Is there a gap in a four-state chain with the moves 02 ↔ 20, 03 ↔ 30, 12 ↔ 21 and 23 ↔ 32?

Each site of an infinite chain has the states |0⟩, |1⟩, |2⟩, |3⟩, and H = Σhᵢ, where hᵢ acts on 2 consecutive sites as P₁ + P₂ + P₃ + P₄ + P₅, with orthogonal projectors on
P₁: |02⟩ − 3|20⟩
P₂: |03⟩ − |30⟩
P₃: 2|12⟩ − |21⟩
P₄: |23⟩ − |32⟩
P₅: the span of |01⟩, |11⟩, |13⟩
Bound Δ, the infimum of the positive spectrum over all finite defects and domain walls between zero-energy states.

Lower bounds on the levels εₘ are rounded down.

The moves conserve the counts N(1), N(2) and N(3). Up to period 3, the repeating patterns on which no term acts are 0, 2 and 3.

On 3 sites, h₁+h₂ splits the strings on which it acts into connected classes. Those with the lowest nonzero levels are:
003 030 300 (and 3 more with this spectrum): [[1,−1,0], [−1,2,−1], [0,−1,1]]/2, eigenvalues 0, 1/2, 3/2
012 021 201: [[18,−4,0], [−4,3,−3], [0,−3,19]]/10, characteristic polynomial (x − 2)(25x² − 50x + 7), eigenvalues (5 − 3√2)/5, (5 + 3√2)/5, 2
023 032 203 230 302 320: [[6,−5,−3,0,0,0], [−5,10,0,0,−5,0], [−3,0,14,−5,0,0], [0,0,−5,10,0,−5], [0,−5,0,0,6,−3], [0,0,0,−5,−3,14]]/10, eigenvalues 0, 1/2 (×2), 3/2 (×2), 2
031 301 (and 1 more with this spectrum): [[1,−1], [−1,3]]/2, characteristic polynomial 2x² − 4x + 1, eigenvalues (2 − √2)/2, (2 + √2)/2
102 120 210: [[1,−3,0], [−3,17,−4], [0,−4,2]]/10, characteristic polynomial x(25x² − 50x + 7), eigenvalues 0, (5 − 3√2)/5, (5 + 3√2)/5
112 121 211: [[9,−2,0], [−2,5,−2], [0,−2,6]]/5, eigenvalues 3/5, 7/5, 2
122 212 221: [[4,−2,0], [−2,5,−2], [0,−2,1]]/5, eigenvalues 0, 3/5, 7/5
123 132 213: [[13,−5,−4], [−5,15,0], [−4,0,12]]/10, characteristic polynomial (x − 2)(10x² − 20x + 9), eigenvalues (10 − √10)/10, (10 + √10)/10, 2

Lower bounds. Let εₘ be the least nonzero level of m consecutive terms with open ends. Terms more than 1 apart commute, so their products are ≥ 0, and ‖h‖ ≤ 1. Squaring the block and adding its translates, as Knabe did, then gives Δ ≥ (mεₘ − 1)/(m − 1), which no length below makes positive. A semidefinite program also looks for a γ for which H² − γH splits into positive m-term pieces and positive distant products, so Δ ≥ γ.
m | largest matrix | εₘ ≥ | in the class of | unknowns in the program | γ | seconds
2 | 6 | 0.1514 | 012 | 7 | fails (≈ −0.57) | 0.03
3 | 12 | 0.0337 | 0122 | 78 | fails (≈ −0.15) | 0.1
4 | 30 | 0.00819 | 01222 | – | not run | 0.1
5 | 90 | 0.00204 | 012222 | – | not run | 0.3
6 | 210 | 0.000513 | 0122222 | – | not run | 1

Upper bounds. H maps a finite defect in such patterns only to other shapes and positions of it, and any positive level among these is at least Δ (z is the Bloch phase per step, tried at ±1). A search of dozens of defects for low levels gave these examples:
- …000 2 000… only hops, in steps of 1. On it 10H = 10 − 3z − 3z⁻¹. At z = 1 this is 2/5.
- …222 1 222… only hops, in steps of 1. On it 5H = 5 − 2z − 2z⁻¹. At z = 1 this is 1/5.
- …000 3 000… only hops, in steps of 1. On it 2H = 2 − z − z⁻¹. Its rank is 0 at z = 1 but 1 at z = −1. So a band rises continuously from zero, as about 0.50 times the squared change in wave number.

Hence Δ = 0, and no block of any length could give a positive bound.